Partition function of an Ising spin glass on a small-world ring

Spins σ = ±1 on sites a to h have H = −ΣJσσ′ over 11 bonds.
J = 1: bg
J = −1: ab, ah, bc, bd, cd, cf, de, ef, fg, gh
Bound ln Z at kT = 2.

Bounds are rounded outwards (lower ones down, upper ones up), and the gaps between them come from the printed numbers.

As a trial state, keep only the tree ah, bd, cf, de, ef, fg, gh. Correlations multiply along it, with t = tanh(1/2) = 0.4621, so the other bonds' J⟨σσ⟩ are: ab via hgfed, −t⁶; bc via def, −t⁴; bg via def, t⁴; cd via fe, t³. Gibbs–Bogoliubov adds (t³ − t⁶)/T to 8 ln 2 + 7 ln cosh(1/2), so ln Z ≥ 6.430. Retuning the tree's correlations gives 6.442, with de moving most, to −0.56.

If a random tree contains each bond with probability ρ, then H is the mean of tree models with couplings J/ρ, and convexity bounds ln Z from above. With the two trees
ab, bd, cd, cf, de, fg, gh
ab, ah, bc, bd, bg, ef, fg
equally likely, ln Z ≤ 8 ln 2 + 3 ln cosh(1/2) + 4 ln cosh(1) ≤ 7.641. Over all 129 spanning trees, ρ is the effective resistance: it runs from 23/43 on bc to 94/129 on ab. That gives 7.532.

Any n sites can hold Σρ ≤ n − 1, and within that limit the best ρ evens out |J|/ρ. Taking the densest part each time, and then contracting it, gives the bonds among b, c, d, e, f, g, with Σ|J| = 8 for five tree bonds; then ab, ah, gh, with Σ|J| = 3 for two tree bonds. So ln Z ≤ 8 ln 2 + 5 ln cosh(4/5) + 2 ln cosh(3/4) ≤ 7.516, whatever the signs.

Splitting Z by the relative signs of some spins merges them into one, which feels the sum of their fields. Each line bounds one branch's ln Z with its own best ρ, after any constant ΣJσσ′/T among the merged spins.
b = d: field −a − 2c − e + g; −1/2 + 7 ln 2 + ln cosh(1) + 3 ln cosh(5/6) + 2 ln cosh(3/4) ≤ 6.242
b = −d: field −a + e + g; 1/2 + 7 ln 2 + 5 ln cosh(7/10) + ln cosh(1/2) ≤ 6.609
b = d = f: field −a − 3c − 2e; −1/2 + 6 ln 2 + ln cosh(3/2) + ln cosh(1) + 3 ln cosh(1/2) ≤ 5.3085
b = d = −f: field −a − c + 2g; −1/2 + 6 ln 2 + ln cosh(1) + 2 ln cosh(3/4) + ln cosh(1/2) ≤ 4.7294
b = −d = f: field −a − c; 1/2 + 6 ln 2 + 4 ln cosh(1/2) ≤ 5.1394
b = −d = −f: field −a + c + 2e + 2g; 1/2 + 6 ln 2 + 2 ln cosh(1) + 2 ln cosh(3/4) + ln cosh(1/2) ≤ 6.1631
b = d = f = h: field −2a − 3c − 2e − g; −1/2 + 5 ln 2 + ln cosh(3/2) + 2 ln cosh(1) + ln cosh(1/2) ≤ 4.8089
b = d = f = −h: field −3c − 2e + g; −1/2 + 5 ln 2 + ln cosh(3/2) + ln cosh(1) + ln cosh(1/2) ≤ 4.3751
b = d = −f = h: field −2a − c + g; −1/2 + 5 ln 2 + ln cosh(1) + 2 ln cosh(1/2) ≤ 3.6398
b = d = −f = −h: field −c + 3g; −1/2 + 5 ln 2 + ln cosh(3/2) + ln cosh(1/2) ≤ 3.9413
b = −d = f = h: field −2a − c − g; 1/2 + 5 ln 2 + ln cosh(1) + 2 ln cosh(1/2) ≤ 4.6398
b = −d = f = −h: field −c + g; 1/2 + 5 ln 2 + 2 ln cosh(1/2) ≤ 4.2060
b = −d = −f = h: field −2a + c + 2e + g; 1/2 + 5 ln 2 + 2 ln cosh(1) + 2 ln cosh(1/2) ≤ 5.0736
b = −d = −f = −h: field c + 2e + 3g; 1/2 + 5 ln 2 + ln cosh(3/2) + ln cosh(1) + ln cosh(1/2) ≤ 5.3751
The table sums Z over the branches, giving each its own retuned tree for the lower bound. The spins are picked greedily for the upper bound, in an untimed search. Gaps are relative to ln Z − 8 ln 2, which by enumeration is 1.186.
spins merged | ln Z ≥ | ln Z ≤ | gap | time
bd | 6.548 | 7.136 | 50% | 0.06 s
bdf | 6.674 | 6.868 | 16% | 0.06 s
bdfh | 6.730 | 6.731 | 0.084% | 0.01 s

Of one ring of 3 bonds, that one is frustrated; of three rings of 4 bonds, abgh and bcfg are frustrated. Enumeration gives the levels −7 (×8), −5 (×18), −3 (×46), −1 (×66), … and ln Z = 6.731. Bethe's choice ρ = 1 gives 6.866, which the bounds already show to be too high. At other temperatures, without branching, ln Z is bounded as follows.
T | tree ≥ | exact | reweighted ≤
8 | 5.59 | 5.63 | 5.68
4 | 5.76 | 5.87 | 6.08
1 | 8.97 | 9.44 | 12.00
1/2 | 15.50 | 16.12 | 22.71